Weighted cluster bounds for the Kondo–Heisenberg model on the checkerboard lattice at n = 4/3

Spin-½ electrons move on an infinite two-dimensional lattice with sites A and B in each cell. Each site i also has a localized spin ½, labelled i′. Each cell's bonds, with the far end's cell offset in brackets, are of two types:
  α (sides): A–B, A–B(1,0), B–A(0,1), A–B(1,−1)
  β (diagonals): A–A(1,0), B–B(0,1)
Each site has six bonds.

  H = Σ_bonds [−t T_ij + J′ S_i′·S_j′] + Σ_sites J_K S_i·S_i′,

with T_ij = Σ_σ (c†_iσ c_jσ + h.c.), n_i = n_i↑ + n_i↓ and S_i the spin at i. Here t = 1, J′ = 0.2 and J_K = 0.5. There are n = 4/3 electrons per site, or 8/3 per cell, and e is the ground-state energy per site. How well do clusters of 2 to 6 sites bound e from below?

Bounds are rounded outwards (lower ones down, upper ones up), and levels are rounded down unless marked “about”. Unless stated otherwise, gaps and percentages come from the printed numbers.

Single bonds. Sharing each site's terms equally among its bonds writes H − μ Σ n_i, with μ = 6, as a sum of two-site operators h.
  α, 4 per cell: h = −T_12 + 0.2 S_1′·S_2′ + (1/12)(S_1·S_1′ + S_2·S_2′) − (n_1 + n_2). With N = 0 to 4 electrons the lowest levels are −0.15, −2.1507, −4.1513, −4.1507 and −4.15.
  β, 2 per cell: the same h as α.
A cell has ⟨Σ n_i⟩ = 8/3, so e ≥ [4 × (−4.1513) + 2 × (−4.1513) + 6 × 8/3]/2 = −4.4539.

Upper bounds come from trial states. Uncorrelated sites, filled at random so as to minimize just the on-site terms, have energy −0.25. A Fermi sea among frozen local spins (hardly any net spin) gives e ≤ −1.4155. Separate strips holding 2/3 of the bonds, in matrix-product states of bond dimension 120, give e ≤ −1.4232. A gap is the distance from a lower bound to −1.4232, relative to the energy −0.25 + 1.4232 = 1.1732 gained over the uncorrelated sites.

Anderson's clusters. Averaging a ground state over the lattice's symmetries keeps its energy and gives equivalent terms equal means. All sites are equivalent. So if a cluster operator h has the same total coefficient, for each type of term, as one cell of H − μ Σ n_i, then 2e − (8/3)μ = ⟨h⟩, which is at least the lowest level λ of h over all sectors of particle number and Sᶻ. Each bound has its own best μ, and a cluster's means refer to a mixture of the lowest states of h with the right density. The table gives the lower bound on e when each total is shared equally, and when the shares are optimized. Sites are named by position, so B10 is site B of cell (1,0).
row | sites | shape | bonds | largest sector | equal weights | optimized | gap | seconds
(a) | A01 B10 A11 | triangle | 2α 1β | 56 | −2.2777 | −2.2777 | 73% | <0.1
(b) | A01 B10 A11 B11 | complete graph | 4α 2β | 346 | −1.6066 | −1.6066 | 16% | 0.1
(c) | A01 B01 B10 A11 B11 | four triangles, one dangling site | 5α 2β | 2252 | −2.1562 | −1.6023 | 15% | 3
(d) | A01 A02 B10 A11 B11 A12 | five triangles | 6α 3β | 15184 | −1.9512 | −1.5963 | 15% | 56
With equal weights (c) and (d) each lose to some smaller cluster. Optimized, (c) with 5 sites beats every equal-weight row.

Number the sites as listed, from 1. Row (c) has bonds α 12 13 15 34 45, β 14 35. In its certificate, at μ = 2.01, h is the sum over rows of the coefficient times the average of the operators.
operators | equal share | mean at equal shares (uncertified) | optimized coefficient, rounded
T_ij on α bonds, total −4:
  T_12 | 1/5 | 1.38 | −0.02
  T_13, T_15 | 2/5 | 0.33 | −2
  T_34, T_45 | 2/5 | −0.16 | −1.98
T_ij on β bonds, total −2:
  T_14 | 1/2 | 1.33 | −1.01
  T_35 | 1/2 | 1.23 | −0.99
S_i·S_i′, total 1:
  S_1·S_1′ | 1/5 | −0.03 | 0.33
  S_2·S_2′ | 1/5 | −0.02 | 0
  S_3·S_3′, S_5·S_5′ | 2/5 | −0.22 | 0.44
  S_4·S_4′ | 1/5 | −0.04 | 0.23
S_i′·S_j′ on α bonds, total 0.8:
  S_1′·S_2′ | 1/5 | −0.60 | 0.06
  S_1′·S_3′, S_1′·S_5′ | 2/5 | −0.10 | 0.41
  S_3′·S_4′, S_4′·S_5′ | 2/5 | −0.32 | 0.33
S_i′·S_j′ on β bonds, total 0.4:
  S_1′·S_4′ | 1/2 | −0.15 | 0.23
  S_3′·S_5′ | 1/2 | −0.09 | 0.17
n_i, total −4.02:
  n_1 | 1/5 | 0.87 | −1.03
  n_2 | 1/5 | 1.57 | 0
  n_3, n_5 | 2/5 | 1.32 | −1.99
  n_4 | 1/5 | 1.58 | −1
With 0, 1, 2, … electrons the lowest levels are about −0.30, −4.30, −8.30, −8.41, −8.558, −8.561, −8.568, −8.565, −8.562, −8.42, −8.34. The proved minimum gives e ≥ [−8.5676 + 2.01 × 8/3]/2 = −1.6038. A separate certificate, not shown, has less rounded coefficients, and its own minimum over all particle numbers gives −1.6023. Equal weights let ⟨T_12⟩ exceed ⟨T_34⟩ by 1.54, and the optimum brings both to about 0.43.

Reweighting (c) gains 0.5539, or 76% of its gap at equal weights. By the unrounded bounds of separate runs, reweighting only T_ij gives 47% of that gain, only n_i gives 19% and only S_i·S_i′ with S_i′·S_j′ gives 4%. Reweighting all but T_ij gives 23%, all but n_i gives 61% and all but S_i·S_i′ with S_i′·S_j′ gives 96%.

The gap 0.1791 of (c) splits among the terms of H by the difference of their uncertified means:
term | coefficient per site | mean in the bound | in the best trial state | part of the gap
T_ij on α bonds | −2 | 0.4324 | 0.5648 | −0.265
T_ij on β bonds | −1 | 0.4669 | 0.1657 | 0.301
S_i·S_i′ | 0.5 | −0.3556 | −0.0582 | 0.149
S_i′·S_j′ on α bonds | 0.4 | −0.1276 | −0.2437 | −0.046
S_i′·S_j′ on β bonds | 0.2 | −0.2091 | −0.0075 | 0.040

Result: −1.5963 ≤ e ≤ −1.4232, a gap of 15%. The lower bound comes from row (d), by a separate certificate that is not shown.